Five particles on a line with contact forces, of masses 1, 1, 5, 5 and 5

In the 1D continuum (ħ = 1), five particles with masses 1, 1, 5, 5 and 5 have
H = p₁²/2 + p₂²/2 + p₃²/10 + p₄²/10 + p₅²/10 + δ(x₁₃) + δ(x₁₄) − 6δ(x₁₅) + δ(x₂₃) + δ(x₂₄) − 6δ(x₂₅) − 2δ(x₃₄) − δ(x₃₅) − δ(x₄₅).
E is the bottom of the spectrum at zero total momentum, with no exchange symmetry imposed. Here xᵢⱼ = xᵢ − xⱼ.

Final and intermediate bounds are rounded outwards (lower ones down, upper ones up). Percentage gaps come from the printed bounds.

1. Pairs. If the momentum k is conjugate to a separation x, the lowest level of ak² − gδ(x) is −g²/(4a). A sum of such terms is at least the sum of their minima, and repulsions can be dropped. If each particle splits its kinetic energy equally among its attractive pairs, they get a = 0.525, 0.525, 0.1, 0.075, 0.075, and E ≥ −(2·36/0.525 + 4/0.1 + 2/0.075)/4 = −1070/21 ≥ −50.96.

2. Local energy. The kinks of ψ = exp(−(5/6)(−|x₁₃| − |x₁₄| + 6|x₁₅| − |x₂₃| − |x₂₄| + 6|x₂₅| + 6|x₃₄| + 3|x₃₅| + 3|x₄₅|)) cancel every δ. With the particles in a given order, ψ decays along each gap at a rate that sums the coefficients across it. Let Q = Σ (change of rate at a particle)²/(its mass). With rates in units of 5/6, Hψ/ψ = −(25/72)Q. Up to symmetry, with relative multiplicities marked ×, the orders are
12345 (×2): rates 4, 8, 19, 18; Q = 4² + 4² + 11²/5 + 1²/5 + 18²/5 = 121.2
12354 (×2): rates 4, 8, 19, 7; Q = 4² + 4² + 11²/5 + 12²/5 + 7²/5 = 94.8
12534 (×2): rates 4, 8, 2, 7; Q = 4² + 4² + 6²/5 + 5²/5 + 7²/5 = 54
13245 (×2): rates 4, 13, 19, 18; Q = 4² + 9²/5 + 6² + 1²/5 + 18²/5 = 133.2
13254 (×2): rates 4, 13, 19, 7; Q = 4² + 9²/5 + 6² + 12²/5 + 7²/5 = 106.8
13425 (×2): rates 4, 13, 10, 18; Q = 4² + 9²/5 + 3²/5 + 8² + 18²/5 = 162.8
13452 (×2): rates 4, 13, 10, 4; Q = 4² + 9²/5 + 3²/5 + 6²/5 + 4² = 57.2
13524 (×2): rates 4, 13, 13, 7; Q = 4² + 9²/5 + 6² + 7²/5 = 78
13542: rates 4, 13, 13, 4; Q = 4² + 9²/5 + 9²/5 + 4² = 64.4
15234 (×2): rates 4, 10, 2, 7; Q = 4² + 6²/5 + 8² + 5²/5 + 7²/5 = 102
15324 (×2): rates 4, 10, 13, 7; Q = 4² + 6²/5 + 3²/5 + 6² + 7²/5 = 70.8
31245 (×2): rates 7, 13, 19, 18; Q = 7²/5 + 6² + 6² + 1²/5 + 18²/5 = 146.8
31254 (×2): rates 7, 13, 19, 7; Q = 7²/5 + 6² + 6² + 12²/5 + 7²/5 = 120.4
31425 (×2): rates 7, 13, 10, 18; Q = 7²/5 + 6² + 3²/5 + 8² + 18²/5 = 176.4
31524: rates 7, 13, 13, 7; Q = 7²/5 + 6² + 6² + 7²/5 = 91.6
34125 (×2): rates 7, 2, 10, 18; Q = 7²/5 + 5²/5 + 8² + 8² + 18²/5 = 207.6
By Barta's inequality the worst order, 34125, gives E ≥ −(25/72)·207.6 = −865/12 ≥ −72.09.

3. The same ψ as a trial state. An order's weight is its relative multiplicity (1 unless marked) over the product of its rates:
Σ weights = 2/10944 + 2/4256 + 2/448 + 2/17784 + 2/6916 + 2/9360 + 2/2080 + 2/4732 + 1/2704 + 2/560 + 2/3640 + 2/31122 + 2/12103 + 2/16380 + 1/8281 + 2/2520 ≤ 0.012874,
Σ weights·Q = 242.4/10944 + 189.6/4256 + 108/448 + 266.4/17784 + 213.6/6916 + 325.6/9360 + 114.4/2080 + 156/4732 + 64.4/2704 + 204/560 + 141.6/3640 + 293.6/31122 + 240.8/12103 + 352.8/16380 + 91.6/8281 + 415.2/2520 ≥ 1.1300,
so E ≤ −(25/72)·1.1300/0.012874 ≤ −30.47.

Result: −50.96 ≤ E ≤ −30.47. Relative to the trial state's total binding, 30.47, the gaps are 67.2% (equal shares) and 137% (local energy). Orders equivalent to 34125 hold 6.2% of ψ², and those equivalent to 12534, with the largest weight, hold 34.7%.

The same argument bounds each pair of fragments. Their largest Q (0 for one without attraction) add up to one of these values, each shown for one split:
2345 and 1: 8²/5 + 4²/5 + 8² + 12²/5 = 108.8
1245 and 3: 1²/5 + 7² + 7² + 15²/5 = 143.2
1234 and 5: 2² + 2² + 8²/5 + 4²/5 = 24
345 and 12: 9²/5 + 9²/5 = 32.4
245 and 13: 2²/5 + 7² + 9²/5 = 66
234 and 15: 2² + 7²/5 + 5²/5 + 6² + 6²/5 = 62
125 and 34: 6² + 6² + 12²/5 + 6²/5 + 6²/5 = 115.2
124 and 35: 3²/5 + 3²/5 = 3.6
So the break-up threshold is at least −(25/72)·143.2 ≥ −49.73, which is too low for −30.47 to prove binding.

Second case. Five particles with masses 1, 1, 5, 5 and 5 have
H = p₁²/2 + p₂²/2 + p₃²/10 + p₄²/10 + p₅²/10 − 2δ(x₁₃) − 2δ(x₁₄) − δ(x₁₅) − 2δ(x₂₃) − 2δ(x₂₄) − δ(x₂₅) − 2δ(x₃₄) − 2δ(x₃₅) − 2δ(x₄₅).

1. Pairs. If each particle splits its kinetic energy equally among its attractive pairs, they get a = 23/120, 23/120, 23/120, 23/120, 23/120, 23/120, 0.05, 0.05, 0.05, and E ≥ −(4·4/(23/120) + 2/(23/120) + 3·4/0.05)/4 = −1920/23 ≥ −83.48.

2. Local energy. The kinks of ψ = exp(−(5/6)(2|x₁₃| + 2|x₁₄| + |x₁₅| + 2|x₂₃| + 2|x₂₄| + |x₂₅| + 6|x₃₄| + 6|x₃₅| + 6|x₄₅|)) cancel every δ. With rates in units of 5/6, Hψ/ψ = −(25/72)Q. Up to symmetry, with relative multiplicities marked ×, the orders are
12345 (×2): rates 5, 10, 18, 14; Q = 5² + 5² + 8²/5 + 4²/5 + 14²/5 = 105.2
12354 (×2): rates 5, 10, 18, 16; Q = 5² + 5² + 8²/5 + 2²/5 + 16²/5 = 114.8
12534 (×2): rates 5, 10, 20, 16; Q = 5² + 5² + 10²/5 + 4²/5 + 16²/5 = 124.4
13245 (×2): rates 5, 17, 18, 14; Q = 5² + 12²/5 + 1² + 4²/5 + 14²/5 = 97.2
13254 (×2): rates 5, 17, 18, 16; Q = 5² + 12²/5 + 1² + 2²/5 + 16²/5 = 106.8
13425 (×2): rates 5, 17, 17, 14; Q = 5² + 12²/5 + 3² + 14²/5 = 102
13452 (×2): rates 5, 17, 17, 5; Q = 5² + 12²/5 + 12²/5 + 5² = 107.6
13524 (×2): rates 5, 17, 17, 16; Q = 5² + 12²/5 + 1² + 16²/5 = 106
13542: rates 5, 17, 17, 5; Q = 5² + 12²/5 + 12²/5 + 5² = 107.6
15234 (×2): rates 5, 17, 20, 16; Q = 5² + 12²/5 + 3² + 4²/5 + 16²/5 = 117.2
15324 (×2): rates 5, 17, 17, 16; Q = 5² + 12²/5 + 1² + 16²/5 = 106
31245 (×2): rates 16, 17, 18, 14; Q = 16²/5 + 1² + 1² + 4²/5 + 14²/5 = 95.6
31254 (×2): rates 16, 17, 18, 16; Q = 16²/5 + 1² + 1² + 2²/5 + 16²/5 = 105.2
31425 (×2): rates 16, 17, 17, 14; Q = 16²/5 + 1² + 3² + 14²/5 = 100.4
31524: rates 16, 17, 17, 16; Q = 16²/5 + 1² + 1² + 16²/5 = 104.4
34125 (×2): rates 16, 20, 17, 14; Q = 16²/5 + 4²/5 + 3² + 3² + 14²/5 = 111.6
By Barta's inequality the worst order, 12534, gives E ≥ −(25/72)·124.4 = −1555/36 ≥ −43.20.

3. The same ψ as a trial state.
Σ weights = 2/12600 + 2/14400 + 2/16000 + 2/21420 + 2/24480 + 2/20230 + 2/7225 + 2/23120 + 1/7225 + 2/27200 + 2/23120 + 2/68544 + 2/78336 + 2/64736 + 1/73984 + 2/76160 ≤ 0.0014837,
Σ weights·Q = 210.4/12600 + 229.6/14400 + 248.8/16000 + 194.4/21420 + 213.6/24480 + 204/20230 + 215.2/7225 + 212/23120 + 107.6/7225 + 234.4/27200 + 212/23120 + 191.2/68544 + 210.4/78336 + 200.8/64736 + 104.4/73984 + 223.2/76160 ≥ 0.16063,
so E ≤ −(25/72)·0.16063/0.0014837 ≤ −37.59.

Result: −43.20 ≤ E ≤ −37.59. Relative to the trial state's total binding, 37.59, the gaps are 122% (equal shares) and 14.9% (local energy). Orders equivalent to 12534 hold 8.4% of ψ², and those equivalent to 13452, with the largest weight, hold 18.7%.

The same argument bounds each pair of fragments. Their largest Q add up to one of these values, each shown for one split:
2345 and 1: 5² + 11²/5 + 2²/5 + 14²/5 = 89.2
1245 and 3: 3² + 3² + 4²/5 + 10²/5 = 41.2
1234 and 5: 4² + 4² + 2²/5 + 10²/5 = 52.8
345 and 12: 12²/5 + 12²/5 = 57.6
245 and 13: 3² + 5²/5 + 8²/5 + 2² + 2²/5 = 31.6
234 and 15: 4² + 4²/5 + 8²/5 + 1² + 1²/5 = 33.2
125 and 34: 1² + 1² + 2²/5 + 6²/5 + 6²/5 = 17.2
124 and 35: 2² + 2² + 4²/5 + 6²/5 + 6²/5 = 25.6
So the break-up threshold is at least −(25/72)·89.2 ≥ −30.98, and the cluster is bound by at least 6.61.